Bottom of the lowest band, from local energies, in a base-centred orthorhombic lattice with space group Aea2

A particle in the infinite continuum has H = −∇² + V, where

V = 3 C₁ + 2.5 C₂ + 2.5 C₃
C₁ = cos x cos y cos z
C₂ = cos x cos y sin z
C₃ = sin 2x sin y cos z

The coordinates are the phases bᵢ·r of the conventional cell's reciprocal basis, so ∇² = ∂x² + 1.5∂y² + 2∂z², with energies in units of ħ²b₁²/2m. Reciprocal vectors G = (h, j, l) have integer entries with j + l even, and |G|² = h² + 1.5j² + 2l². Bound the least energy E₀, which is measured from V's mean.

Bounds and percentage ranges are rounded outwards (lower limits down, upper ones up). Percentages come from the printed numbers.

Term by term V ≥ −(3×1 + 2.5×1 + 2.5×1) = −8, and subdividing the cell proves V ≥ v = −3.91. To improve on E₀ ≥ −3.91, write H = (∇ + ∇S)†·(∇ + ∇S) + ε, with S real and periodic. Here ε = V + ∇²S − |∇S|² is the local energy of exp(−S). The first term is nonnegative and annihilates exp(−S), so min ε ≤ E₀ ≤ max ε (Barta).

Build S from C₁, C₂ and C₃. Each symmetrized wave C below has −∇²C = tC, so its coefficient in ∇Cᵢ·∇Cⱼ is that in CᵢCⱼ times (tᵢ + tⱼ − t)/2.

wave | t | size at most
C₁ | 4.5 | 1
C₂ | 4.5 | 1
C₃ | 7.5 | 1
C₄ = cos 2x | 4 | 1
C₅ = cos 2y | 6 | 1
C₆ = sin x sin 2y | 7 | 1
C₇ = cos 2z | 8 | 1
C₈ = sin 2z | 8 | 1
C₉ = cos 2x cos 2y | 10 | 1
C₁₀ = cos 2x cos 2z | 12 | 1
C₁₁ = cos 2x sin 2z | 12 | 1
C₁₂ = cos 2y cos 2z | 14 | 1
C₁₃ = cos 2y sin 2z | 14 | 1
C₁₄ = sin 3x sin 2y | 15 | 1
C₁₅ = sin x sin 2y cos 2z | 15 | 1
C₁₆ = sin x sin 2y sin 2z | 15 | 1
C₁₇ = cos 4x | 16 | 1
C₁₈ = cos 2x cos 2y cos 2z | 18 | 1
C₁₉ = cos 2x cos 2y sin 2z | 18 | 1
C₂₀ = cos 4x cos 2y | 22 | 1
C₂₁ = sin 3x sin 2y cos 2z | 23 | 1
C₂₂ = sin 3x sin 2y sin 2z | 23 | 1
C₂₃ = cos 4x cos 2z | 24 | 1
C₂₄ = cos 4x cos 2y cos 2z | 30 | 1

C₁² = 1/8 + (1/8) C₄ + (1/8) C₅ + (1/8) C₇ + (1/8) C₉ + (1/8) C₁₀ + (1/8) C₁₂ + (1/8) C₁₈, so |∇C₁|² = 9/16 + (5/16) C₄ + (3/16) C₅ + (1/16) C₇ − (1/16) C₉ − (3/16) C₁₀ − (5/16) C₁₂ − (9/16) C₁₈
C₁C₂ = (1/8) C₈ + (1/8) C₁₁ + (1/8) C₁₃ + (1/8) C₁₉, so ∇C₁·∇C₂ = (1/16) C₈ − (3/16) C₁₁ − (5/16) C₁₃ − (9/16) C₁₉
C₁C₃ = (1/8) C₆ + (1/8) C₁₄ + (1/8) C₁₅ + (1/8) C₂₁, so ∇C₁·∇C₃ = (5/16) C₆ − (3/16) C₁₄ − (3/16) C₁₅ − (11/16) C₂₁
C₂² = 1/8 + (1/8) C₄ + (1/8) C₅ − (1/8) C₇ + (1/8) C₉ − (1/8) C₁₀ − (1/8) C₁₂ − (1/8) C₁₈, so |∇C₂|² = 9/16 + (5/16) C₄ + (3/16) C₅ − (1/16) C₇ − (1/16) C₉ + (3/16) C₁₀ + (5/16) C₁₂ + (9/16) C₁₈
C₂C₃ = (1/8) C₁₆ + (1/8) C₂₂, so ∇C₂·∇C₃ = −(3/16) C₁₆ − (11/16) C₂₂
C₃² = 1/8 − (1/8) C₅ + (1/8) C₇ − (1/8) C₁₂ − (1/8) C₁₇ + (1/8) C₂₀ − (1/8) C₂₃ + (1/8) C₂₄, so |∇C₃|² = 15/16 − (9/16) C₅ + (7/16) C₇ − (1/16) C₁₂ + (1/16) C₁₇ − (7/16) C₂₀ + (9/16) C₂₃ − (15/16) C₂₄

For S = s₁C₁ + s₂C₂ + s₃C₃, ε has mean −0.5625 s₁² − 0.5625 s₂² − 0.9375 s₃², and its terms include C₁ times 3 − 4.5 s₁, C₂ times 2.5 − 4.5 s₂ and C₃ times 2.5 − 7.5 s₃.

The coefficients 2/3, 5/9 and 1/3 would make ∇²S cancel V. Tuned for a term-by-term estimate, S = 0.55 C₁ + 0.55 C₂ + 0.33 C₃ gives
ε = −0.44240625 + 0.525 C₁ + 0.025 C₂ + 0.025 C₃ − 0.1890625 C₄ − 0.05218125 C₅ − 0.1134375 C₆ − 0.04764375 C₇ − 0.0378125 C₈ + 0.0378125 C₉ + 0.1134375 C₁₁ + 0.00680625 C₁₂ + 0.1890625 C₁₃ + 0.0680625 C₁₄ + 0.0680625 C₁₅ + 0.0680625 C₁₆ − 0.00680625 C₁₇ + 0.3403125 C₁₉ + 0.04764375 C₂₀ + 0.2495625 C₂₁ + 0.2495625 C₂₂ − 0.06125625 C₂₃ + 0.10209375 C₂₄.
The waves add up to at most 2.6237 in size, so E₀ ≥ −3.067.

Tuned for the true minimum, S = 0.52 C₁ + 0.43 C₂ + 0.26 C₃ gives
ε = −0.31948125 + 0.66 C₁ + 0.565 C₂ + 0.55 C₃ − 0.14228125 C₄ − 0.04734375 C₅ − 0.0845 C₆ − 0.03491875 C₇ − 0.02795 C₈ + 0.02845625 C₉ + 0.01603125 C₁₀ + 0.08385 C₁₁ + 0.03094375 C₁₂ + 0.13975 C₁₃ + 0.0507 C₁₄ + 0.0507 C₁₅ + 0.041925 C₁₆ − 0.004225 C₁₇ + 0.04809375 C₁₈ + 0.25155 C₁₉ + 0.029575 C₂₀ + 0.1859 C₂₁ + 0.153725 C₂₂ − 0.038025 C₂₃ + 0.063375 C₂₄.
At (0, 0, 3π/2), ε ≈ −1.106, and subdivision proves −1.131 ≤ ε ≤ 0.87 everywhere.

Since min ε is concave in S, it can be maximized numerically, and then proved by subdivision. The listed waves join S in order of their terms' sizes in the last ε above. The shortfall is measured from the upper end of −0.5325 ≤ E₀ ≤ −0.5324, which Ritz's method and a Schur complement give in 480 fully symmetric functions (the ground state is positive, so it has that symmetry).

waves in S | rounded coefficients of C₁, C₂, C₃ | E₀ ≥ | relative shortfall | time
C₁, C₂ and C₃ | 0.52, 0.43, 0.27 | −1.120 | 110% | 94 ms
+ C₁₉, C₂₁ | 0.57, 0.48, 0.27 | −0.944 | 77% | 0.2 s
+ C₄, C₁₃, C₂₂ | 0.63, 0.52, 0.30 | −0.822 | 54% | 1.2 s
+ C₆, C₁₁, C₁₄, C₁₅, C₂₄ | 0.62, 0.53, 0.30 | −0.754 | 42% | 2.2 s
+ C₅, C₇, C₈, C₉, C₁₀, C₁₂, C₁₆, C₁₇, C₁₈, C₂₀, C₂₃ | 0.63, 0.52, 0.31 | −0.652 | 22% | 0.8 s
+ 24 more from the previous row's ε | 0.66, 0.54, 0.32 | −0.569 | 6.9% | 1.7 s

Add one wave to C₁, C₂ and C₃ and optimize again, for six of the 21 others. C₄ with a rounded coefficient of −0.025 gives E₀ ≥ −1.023 (removing 17% of the shortfall), C₁₃ with 0.012 gives −0.989 (22%) and C₁₉ with 0.021 gives −0.948 (29%). C₆, C₂₁ and C₂₂ each remove little or nothing.

Second-order perturbation theory gives −3²×(1/8)/4.5 − 2.5²×(1/8)/4.5 − 2.5²×(1/8)/7.5 ≈ −0.5278, which is provably too high, by 0.86% to 0.89% of |E₀|.